Is there a gap in a qubit chain with the moves 0111 ↔ 1110 and 1001 ↔ 1100?

Each site of an infinite chain has the states |0⟩, |1⟩, and H = Σhᵢ, where hᵢ acts on 4 consecutive sites as P₁ + P₂ + P₃, with orthogonal projectors on
P₁: |0111⟩ − |1110⟩
P₂: |1001⟩ + 2|1100⟩
P₃: |0100⟩
Bound Δ, the infimum of the positive spectrum over all finite defects and domain walls between zero-energy states.

All bounds are rounded outwards (lower ones down, upper ones up).

The moves conserve the count N(1). Up to period 3, the repeating patterns on which no term acts are 0, 1, 01 and 011.

On 5 sites, h₁+h₂ splits the strings on which it acts into connected classes:
00100 (and 2 more with this spectrum): 1
00111 01110 10011 11001 11100: [[5,−5,0,0,0], [−5,10,0,0,−5], [0,0,2,4,0], [0,0,4,10,4], [0,−5,0,4,13]]/10, characteristic polynomial x(10x² − 9x + 1)(10x² − 31x + 23), eigenvalues 0, (9 − √41)/20, (9 + √41)/20, (31 − √41)/20, (31 + √41)/20
01001 01100: [[6,2], [2,4]]/5, characteristic polynomial 5x² − 10x + 4, eigenvalues (5 − √5)/5, (5 + √5)/5
01111 11101 (and 2 more with this spectrum): [[1,−1], [−1,1]]/2, eigenvalues 0, 1

On 7 sites, h₁+h₂+h₃+h₄ has these classes:
0000100 (and 15 more with this spectrum): 1
the 13 strings connected to 0000111: eigenvalues 0.128, 0.475, 0.508, 0.615, …
0001001 0001100 (and 6 more with this spectrum): [[6,2], [2,4]]/5, characteristic polynomial 5x² − 10x + 4, eigenvalues (5 − √5)/5, (5 + √5)/5
the 11 strings connected to 0001111: eigenvalues 0.00993, 0.133, 0.487, 0.606, …
the 11 strings connected to 0010111: eigenvalues 0.0657, 0.130, 0.465, 0.574, …
the 9 strings connected to 0011111: characteristic polynomial (2x − 1)(2x − 3)(100x³ − 260x² + 149x − 15)(100x⁴ − 540x³ + 949x² − 573x + 54), eigenvalues 0.115, 0.128, 1/2, 0.641, …
0100100 0110000: [[11,2], [2,4]]/5, characteristic polynomial 5x² − 15x + 8, eigenvalues (15 − √65)/10, (15 + √65)/10
0101111 0111101 1110101 (and 3 more with this spectrum): [[1,−1,0], [−1,2,−1], [0,−1,1]]/2, eigenvalues 0, 1/2, 3/2
1001010 1100010 (and 3 more with this spectrum): [[1,2], [2,4]]/5, eigenvalues 0, 1

Lower bounds. Let εₘ be the least nonzero level of m consecutive terms with open ends. Terms more than 3 apart commute, so their products are ≥ 0, and ‖h‖ ≤ 1. Squaring the block and adding its translates, as Knabe did, then gives Δ ≥ (mεₘ − 3²)/(m − 3), which no length below makes positive. A semidefinite program also looks for a γ for which H² − γH splits into positive m-term pieces and positive distant products, so Δ ≥ γ.
m | largest matrix | εₘ ≥ | in the class of | unknowns in the program | γ | seconds
4 | 13 | 0.00992 | 0001111 | 90 | fails (≈ −0.076) | 0.05
5 | 25 | 0.00990 | 00010111 | 324 | fails (≈ −0.0091) | 0.1
6 | 39 | 0.00990 | 000101111 | – | not run | 0.04
7 | 65 | 0.00984 | 0001010111 | – | not run | 0.07
8 | 119 | 0.00984 | 00010101111 | – | not run | 0.2
9 | 236 | 0.00976 | 000101010111 | – | not run | 0.3

Upper bounds. H maps a finite defect in such patterns only to other shapes and positions of it, and any positive level among these is at least Δ (z is the Bloch phase per step, tried at ±1). A search of dozens of defects for low levels gave these examples:
- …000 1 000… cannot move. On it H = 1.
- …000 11 000… and …000 1001 000… form a closed class, which stays in place. On it 5H = [[4,2], [2,11]]. Here the lowest level is (15 − √65)/10 ≤ 0.6938.
- …111 0 111… only hops, in steps of 3. On it 2H = 2 − z − z⁻¹. Its rank is 0 at z = 1 but 1 at z = −1. So a band rises continuously from zero, as about 4.5 times the squared change in wave number.

Hence Δ = 0, and no block of any length could give a positive bound.